Forces and potentials from energy bounds for ¹A′, ³A′ and ³A″ in BeHeH⁵⁺ (isosceles triangle with apex angle 90°, R = 0.6 bohr)

Two electrons move in the continuum around fixed nuclei: Be and He are each a distance R from H, at an angle of 90°, where R = 0.6. In atomic units Ĥ = h₁ + h₂ + 1/r₁₂, with h = −∇²/2 − 4/r_Be − 1/r_H − 2/r_He. Energies omit the nuclear repulsion, 2/0.6 + 4/0.6 + 8/0.8485 ≈ 19.428. The point group is Cs, with Be at (0.31, 0, 0), H at (−0.19, −0.33, 0) and He at (−0.52, 0.17, 0). In each of the sectors ¹A′ (totally symmetric), ³A′ and ³A″ (transforming like z), the levels are E₀ ≤ E₁ ≤ …, with each multiplet counted once. What does an enclosure of E₀ prove about the exact state?

Bounds are rounded outwards (lower ones and ρ down, upper ones up), and the factor 2λ + 2c − s is rounded up. Relative widths come from the printed numbers.

Certified lower bounds on the levels of h include −12.206 (1a′), −7.087 (2a′), −5.145 (3a′), −4.850 (1a″), −4.104 (4a′), −2.750 (2a″) and −2.553 (3a″). Their sums bound the levels of Ĥ, as the repulsion is positive. Bazley's projection, 1/r₁₂ ≥ (Q r₁₂ Q)⁻¹ with Q spanned by the pairs of 39 orbitals, restores part of it:

sector | some low configurations without repulsion | Bazley's E₀ ≥ | Bazley's E₁ ≥
¹A′ | (1a′)² −24.412, 1a′ 2a′ −19.293, 1a′ 3a′ −17.351 | −22.285 | −17.799
³A′ | 1a′ 2a′ −19.293, 1a′ 3a′ −17.351, 1a′ 4a′ −16.310 | −18.164 | −16.269
³A″ | 1a′ 1a″ −17.056, 1a′ 2a″ −14.956, 1a′ 3a″ −14.759 | −16.004 | −14.265

A normalized ψ of K correlated Gaussians has λ = ⟨Ĥ⟩ and r = (Ĥ − λ)ψ. Even with half its kinetic energy, h is certified to stay above −21. So with T the electrons' kinetic energy and any s > 0, Ĥ + c ≥ (T + s)/2 for c = 42 + s/2. Given ρ ≤ E₁ and μ ≥ ⟨r|(Ĥ + c)⁻¹|r⟩, the weighted Temple inequality bounds λ − E₀ by ε = μ(ρ + c)/(ρ − λ). Where Bazley's bound on E₀ is closer, ε is the distance to that. The part χ of ψ orthogonal to the exact state lies above ρ and has ⟨χ|Ĥ − E₀|χ⟩ ≤ ε, so ‖χ‖² ≤ b = ε/(ρ − λ) and ⟨χ|T|χ⟩ ≤ τ = 2ε + (2λ + 2c − s)b. By hydrogen's inequality ⟨χ|1/r|χ⟩ ≤ ‖χ‖‖∇χ‖, its 1/r₁₂ is at most √(bτ), and its Σ1/r over both electrons twice that. For an operator A ≥ 0, √⟨A⟩ obeys the triangle inequality, so the exact mean lies between the two values (√⟨ψ|A|ψ⟩ ± √⟨χ|A|χ⟩)², once the larger is divided by 1 − b. Each step is rounded outwards, with μ covering the rounding of λ, and each ± has one more unit in its last digit for the rounding of the root before it.

¹A′ has ρ = −17.799, s = 10 and c = 47. Some smaller bases give:

K | λ | μ | ε | b | τ | √(T in ψ) ± √τ | exact T
32 | −22.0988 | 0.00482 | 0.0328 | 0.00763 | 0.370 | 3.684 ± 0.610 | [9.4, 18.6]
64 | −22.10066 | 0.000585 | 0.00398 | 0.000926 | 0.0449 | 3.684 ± 0.213 | [12.0, 15.3]
128 | −22.100861 | 6.29×10⁻⁵ | 0.000427 | 9.93×10⁻⁵ | 0.00481 | 3.6842 ± 0.0695 | [13.0, 14.1]

At K = 256 (41 s), λ = −22.1008818 and μ = 8.43×10⁻⁶. Rounding up, ε = 0.0000573, b = 0.0000573/4.3018818 = 1.34×10⁻⁵, τ = 2·0.0000573 + 39.80·1.34×10⁻⁵ = 0.000648 and √(bτ) = 9.32×10⁻⁵.

A | mean in ψ | its root ± √(bound in χ) | exact mean | relative width
T | 13.57340 | 3.6842 ± 0.0256 | [13.38, 13.77] | 2.9%
1/r₁₂ | 2.146071 | 1.46495 ± 0.00967 | [2.117, 2.175] | 2.7%
Σ1/r_Be | 7.14238 | 2.6725 ± 0.0138 | [7.06, 7.22] | 2.2%
Σ1/r_H | 3.67265 | 1.9164 ± 0.0138 | [3.61, 3.73] | 3.3%
Σ1/r_He | 2.78909 | 1.6701 ± 0.0138 | [2.743, 2.836] | 3.3%

³A′ has ρ = −16.269, s = 10 and c = 47. Some smaller bases give:

K | λ | μ | ε | b | τ | √(T in ψ) ± √τ | exact T
32 | −18.130 | 0.0102 | 0.034 | 0.0183 | 0.942 | 3.638 ± 0.972 | [7, 22]
64 | −18.1343 | 0.00125 | 0.0206 | 0.0111 | 0.572 | 3.638 ± 0.758 | [8, 20]
128 | −18.13473 | 0.000160 | 0.00264 | 0.00142 | 0.0731 | 3.638 ± 0.272 | [11.3, 15.4]

At K = 256 (41 s), λ = −18.134791 and μ = 2.31×10⁻⁵. Rounding up, ε = 0.000381, b = 0.000381/1.865791 = 0.000205, τ = 2·0.000381 + 47.74·0.000205 = 0.0106 and √(bτ) = 0.00148.

A | mean in ψ | its root ± √(bound in χ) | exact mean | relative width
T | 13.2318 | 3.638 ± 0.104 | [12.4, 14.1] | 13%
1/r₁₂ | 1.11853 | 1.0576 ± 0.0386 | [1.03, 1.21] | 16%
Σ1/r_Be | 5.41075 | 2.3261 ± 0.0546 | [5.15, 5.67] | 9.6%
Σ1/r_H | 3.43388 | 1.8531 ± 0.0546 | [3.23, 3.65] | 12%
Σ1/r_He | 3.70413 | 1.9246 ± 0.0546 | [3.49, 3.92] | 12%

³A″ has ρ = −14.265, s = 10 and c = 47. Some smaller bases give:

K | λ | μ | ε | b | τ | √(T in ψ) ± √τ | exact T
32 | −15.9776 | 0.00354 | 0.0264 | 0.0155 | 0.860 | 3.252 ± 0.929 | [5, 18]
64 | −15.9789 | 0.000712 | 0.0136 | 0.00794 | 0.441 | 3.252 ± 0.666 | [6.6, 15.5]
128 | −15.97922 | 0.000142 | 0.00272 | 0.00159 | 0.0882 | 3.252 ± 0.298 | [8.7, 12.7]

At K = 256 (58 s), λ = −15.979267 and μ = 3.83×10⁻⁵. Rounding up, ε = 0.000732, b = 0.000732/1.714267 = 0.000428, τ = 2·0.000732 + 52.05·0.000428 = 0.0238 and √(bτ) = 0.00320.

A | mean in ψ | its root ± √(bound in χ) | exact mean | relative width
T | 10.5767 | 3.252 ± 0.156 | [9.5, 11.7] | 21%
1/r₁₂ | 1.02189 | 1.0109 ± 0.0567 | [0.91, 1.15] | 23%
Σ1/r_Be | 4.98577 | 2.2329 ± 0.0801 | [4.63, 5.36] | 15%
Σ1/r_H | 2.91719 | 1.7080 ± 0.0801 | [2.65, 3.20] | 19%
Σ1/r_He | 2.35877 | 1.5358 ± 0.0801 | [2.11, 2.62] | 22%

The total energy E is E₀ ∈ [λ − ε, λ] plus the centres' own [19.4280, 19.4281]. The virial theorem gives the force on a uniform stretch, −R dE/dR = E + ⟨T⟩:

state | E | E + ⟨T⟩ | dE/dR | the frame tends to
¹A′ | [−2.6730, −2.6727] | [10.7070, 11.0973] | [−18.50, −17.84] | expand
³A′ | [1.2928, 1.2934] | [13.6928, 15.3934] | [−25.7, −22.8] | expand
³A″ | [3.4480, 3.4489] | [12.9480, 15.1489] | [−25.3, −21.5] | expand

The exact means are ordered (with overlapping ones in braces) as follows.
T: ³A″ < {³A′, ¹A′}
1/r₁₂: {³A″, ³A′} < ¹A′
Σ1/r_Be: {³A″, ³A′} < ¹A′
Σ1/r_H: ³A″ < {³A′, ¹A′}
Σ1/r_He: ³A″ < ¹A′ < ³A′